Weighted cluster bounds for the Hubbard model on a chain with triangles, pentagons and three sites per cell at n = 1

Spin-½ electrons move on an infinite one-dimensional lattice with sites A, B and C in each cell. Each cell's bonds, with the far end's cell offset in brackets, are of five types:
  α: A–B
  β: B–C
  γ: A–C(1)
  δ: B–C(1)
  ζ: C–A(1)
Coordination numbers are 3 for A and B, and 4 for C.

  H = −Σ_bonds t T_ij + Σ_sites U d_i,

with T_ij = Σ_σ (c†_iσ c_jσ + h.c.), n_i = n_i↑ + n_i↓ and d_i = n_i↑ n_i↓. Here t = 1 and U = 10. There is n = 1 electron per site, and e is the ground-state energy per site. How well do clusters of 2 to 7 sites, and stars, bound e from below?

Bounds are rounded outwards (lower ones down, upper ones up), and levels are rounded down unless marked “about”. Unless stated otherwise, gaps and percentages come from the printed numbers.

Single bonds. Sharing each site's terms equally among its bonds writes H − μ Σ n_i, with μ = 5, as a sum of two-site operators h.
  α, 1 per cell (1 = A, 2 = B): h = −T_12 + (10/3)(d_1 + d_2) − (5/3)(n_1 + n_2). With N = 0 to 4 electrons the lowest levels are 0, −8/3, −5/3 − (1/3)√61 ≥ −4.2701, −8/3 and 0.
  β, 1 per cell (1 = B, 2 = C): h = −T_12 + (10/3) d_1 + 2.5 d_2 − (5/3) n_1 − 1.25 n_2. The levels are 0, −35/24 − (1/24)√601 ≥ −2.4799, −3.9336, −35/24 − (1/24)√601 ≥ −2.4799 and 0.
  γ, 1 per cell (1 = A, 2 = C): the same h as β.
  δ, 1 per cell (1 = B, 2 = C): the same h as β.
  ζ, 1 per cell (1 = C, 2 = A): h = −T_12 + 2.5 d_1 + (10/3) d_2 − 1.25 n_1 − (5/3) n_2. The levels are 0, −35/24 − (1/24)√601 ≥ −2.4799, −3.9336, −35/24 − (1/24)√601 ≥ −2.4799 and 0.
A cell has ⟨Σ n_i⟩ = 3, so e ≥ [−4.2701 − 3.9336 − 3.9336 − 3.9336 − 3.9336 + 5 × 3]/3 ≥ −1.6682.

Stars. Give each site its own terms, with μ = 5, and half of each of its bonds. Its neighbours then enter through a single orbital 2, with hopping ½√(Σt²).
  A: Σt² = 3 × 1², so h = −√0.75 T_12 + 10 d_1 − 5 n_1, with lowest levels 0, −2.5 − √7 ≥ −5.1458, −2.5 − 0.5√37 ≥ −5.5414, −2.5 − √7 ≥ −5.1458 and 0 for N = 0 to 4.
  B: Σt² = 3 × 1², so h = −√0.75 T_12 + 10 d_1 − 5 n_1, with lowest levels 0, −2.5 − √7 ≥ −5.1458, −2.5 − 0.5√37 ≥ −5.5414, −2.5 − √7 ≥ −5.1458 and 0 for N = 0 to 4.
  C: Σt² = 4 × 1², so h = −T_12 + 10 d_1 − 5 n_1, with lowest levels 0, −2.5 − 0.5√29 ≥ −5.1926, −2.5 − 0.5√41 ≥ −5.7016, −2.5 − 0.5√29 ≥ −5.1926 and 0 for N = 0 to 4.
So e ≥ [−5.5414 − 5.5414 − 5.7016 + 5 × 3]/3 = −0.5948.

Upper bounds come from trial states. Uncorrelated sites, filled at random so as to minimize just the on-site terms, have energy 0. A Hartree–Fock state (local spins up to 0.48, a net spin of 0.07 per site) gives e ≤ −0.2712. Matrix-product states of bond dimension 16, 40 and 100 give e ≤ −0.3318, −0.3431 and −0.3447. A gap is the distance from a lower bound to −0.3447, relative to the energy 0.3447 gained over the uncorrelated sites.

Anderson's clusters. Averaging a ground state over the lattice's symmetries keeps its energy and gives equivalent terms equal means. So if a cluster operator h has the same total coefficient, for each type of term, as one cell of H − μ Σ n_i, then 3e − 3μ = ⟨h⟩, which is at least the lowest level λ of h over all sectors of particle number and Sᶻ. Each bound has its own best μ, and a cluster's means refer to a mixture of the lowest states of h with the right density. Several clusters (I, II, …) may share h, and then their λ add. In equal sharing, each of them counts once for every symmetric copy that it has per cell. The table gives the lower bound on e when each total is shared equally, and when the shares are optimized. Sites are named by position, so B1 is site B of cell 1.
row | sites | shape | bonds | largest sector | equal weights | optimized | gap | seconds
(a) | A0 B0 C1; B0 C0 A1 | triangle; path | 1α 1γ 1δ; 1β 1ζ | 9 | −0.7081 | −0.7040 | 104% | 0.1
(b) | A0 B0 C0 C1; C0 A1 B1 C2 | triangle, one dangling site; triangle, one dangling site | 1α 1β 1γ 1δ; 1α 1γ 1δ 1ζ | 36 | −0.8286 | −0.5939 | 72% | 0.3
(c) | A0 B0 C0 A1 C1 | triangle, two dangling sites | 1α 1β 1γ 1δ 1ζ | 100 | −0.6246 | −0.6123 | 78% | 0.2
(d) | C0 A1 B1 C1 C2 | triangle, two dangling sites | 1α 1β 1γ 1δ 1ζ | 100 | −0.5829 | −0.5792 | 68% | 0.1
(e) | A0 B0 C0 A1 B1 C1 | triangle, 5-ring | 2α 2β 1γ 1δ 1ζ | 400 | −0.6458 | −0.5882 | 71% | 0.6
(f) | A0 B0 C0 B1 C1 A2 | triangle, three dangling sites | 1α 2β 1γ 1δ 1ζ | 400 | −0.6383 | −0.4730 | 37% | 0.6
(g) | A0 B0 C0 A1 B1 C1 C2 | two triangles, 5-ring | 2α 2β 2γ 2δ 1ζ | 1225 | −0.5537 | −0.4704 | 36% | 2
With equal weights (b), (e) and (f) each lose to some smaller cluster. Optimized, (f) with 6 sites beats every equal-weight row. At equal size, optimized (f) beats (e) despite having fewer bonds.

Number the sites as listed, from 1. Row (a) has bonds α 12, γ 13, δ 23 in I and β 12, ζ 23 in II. Its optimized weights, at μ = 3.87, round to
  h on I = −T_12 − T_13 − T_23 + 5.47 d_1 + 5.47 d_2 + 4.44 d_3 − 1.95 n_1 − 1.95 n_2 − 1.92 n_3.
  h on II = −T_12 − T_23 + 4.53 d_3 + 4.53 d_1 + 5.56 d_2 − 1.92 n_3 − 1.92 n_1 − 1.95 n_2.
With 0, 1, 2, … electrons the lowest levels are about 0.00, −3.94, −6.869, −6.880, −4.71, −0.78, 3.74 on I; 0.00, −3.35, −5.76, −6.843, −4.85, −1.57, 3.04 on II. The proved minima give e ≥ [−6.8797 − 6.8426 + 3.87 × 3]/3 = −0.7041. A separate certificate, not shown, has less rounded coefficients, and its own minima over all particle numbers give −0.7040.

Row (b) has bonds α 12, β 23, γ 14, δ 24 in I and α 23, γ 24, δ 34, ζ 12 in II. Its optimized weights, at μ = 4.84, round to
  h on I = −0.5 T_12 − T_23 − 0.17 T_14 − 0.83 T_24 − 0.01 d_1 + 10.01 d_2 + 2.91 d_3 + 2.09 d_4 − 0.03 n_1 − 4.81 n_2 − 1.22 n_3 − 1.2 n_4.
  h on II = −0.5 T_23 − 0.83 T_24 − 0.17 T_34 − T_12 + 10.01 d_2 − 0.01 d_3 + 2.91 d_1 + 2.09 d_4 − 4.81 n_2 − 0.03 n_3 − 1.22 n_1 − 1.2 n_4.
The levels are about 0.00, −5.28, −7.19, −8.147, −8.152, −8.152, −7.28, −5.16, 0.48 on I; 0.00, −5.28, −7.19, −8.147, −8.152, −8.152, −7.28, −5.16, 0.48 on II. The proved minima give e ≥ [−8.1519 − 8.1519 + 4.84 × 3]/3 = −0.5946. A separate certificate with less rounded coefficients gives −0.5939.

Row (d) has bonds α 23, β 34, γ 25, δ 35, ζ 12. Its optimized weights, at μ = 4.89, round to
  h = −T_23 − T_34 − T_25 − T_35 − T_12 + 10 d_2 + 10 d_3 + 2.79 d_1 + 2.79 d_4 + 4.42 d_5 − 4.89 n_2 − 4.89 n_3 − 1.18 n_1 − 1.19 n_4 − 2.52 n_5.
The levels are about 0.00, −6.57, −11.69, −13.90, −15.32, −16.408, −15.24, −13.10, −10.74, −5.66, 0.66. The proved minimum gives e ≥ [−16.4076 + 4.89 × 3]/3 = −0.5792.

Row (f) has bonds α 12, β 23 45, γ 15, δ 25, ζ 56. In its certificate, at μ = 5.13, h is the sum over rows of the coefficient times the average of the operators.
operators | equal share | mean at equal shares (uncertified) | optimized coefficient, rounded
T_ij on β bonds, total −1:
  T_23 | 1/2 | 0.34 | −0.47
  T_45 | 1/2 | 0.28 | −0.53
d_i on A, total 10:
  d_1 | 1/2 | 0.06 | 5.95
  d_6 | 1/2 | 0.07 | 4.05
d_i on B, total 10:
  d_2 | 1/2 | 0.06 | 9.99
  d_4 | 1/2 | 0.01 | 0.01
d_i on C, total 10:
  d_3 | 1/2 | 0.01 | −0.06
  d_5 | 1/2 | 0.10 | 10.06
n_i on A, total −5.13:
  n_1 | 1/2 | 0.97 | −3.37
  n_6 | 1/2 | 1.03 | −1.76
n_i on B, total −5.13:
  n_2 | 1/2 | 0.97 | −5.15
  n_4 | 1/2 | 1.00 | 0.02
n_i on C, total −5.13:
  n_3 | 1/2 | 1.00 | 0.04
  n_5 | 1/2 | 1.03 | −5.17
The terms that leave no choice add −T_12 − T_15 − T_25 − T_56.
The levels are about 0.00, −6.87, −12.31, −14.96, −16.815, −16.812, −16.814, −16.810, −16.74, −14.67, −11.76, −6.84, −0.78. The proved minimum gives e ≥ [−16.8151 + 5.13 × 3]/3 ≥ −0.4751. A separate certificate with less rounded coefficients gives −0.4730. Equal weights let ⟨d_5⟩ exceed ⟨d_3⟩ by 0.09, and the optimum brings both to about 0.06.

Reweighting (f) gains 0.1653, or 56% of its gap at equal weights. By the unrounded bounds of separate runs, reweighting only d_i gives 34% of that gain, only n_i gives 8% and only T_ij gives under 1%. Reweighting all but d_i gives 10%, all but n_i gives 36% and all but T_ij gives over 99%.

The gap 0.1283 of (f) splits among the terms of H by the difference of their uncertified means:
term | coefficient per site | mean in the bound | in the best trial state | part of the gap
T_ij on α bonds | −1/3 | 0.79346 | 0.49993 | 0.0978
T_ij on β bonds | −1/3 | 0.47059 | 0.57048 | −0.0333
T_ij on γ bonds | −1/3 | 0.37264 | 0.38229 | −0.0032
T_ij on δ bonds | −1/3 | 0.20438 | 0.14788 | 0.0188
T_ij on ζ bonds | −1/3 | 0.92723 | 0.42695 | 0.1668
d_i on A | 10/3 | 0.03654 | 0.02939 | −0.0238
d_i on B | 10/3 | 0.03696 | 0.03110 | −0.0195
d_i on C | 10/3 | 0.06144 | 0.03884 | −0.0753

Result: −0.4704 ≤ e ≤ −0.3447, a gap of 36%. The lower bound comes from row (g), by a separate certificate that is not shown. The best mean-field energy found, −0.2712, is too high by 0.0735 to 0.1992.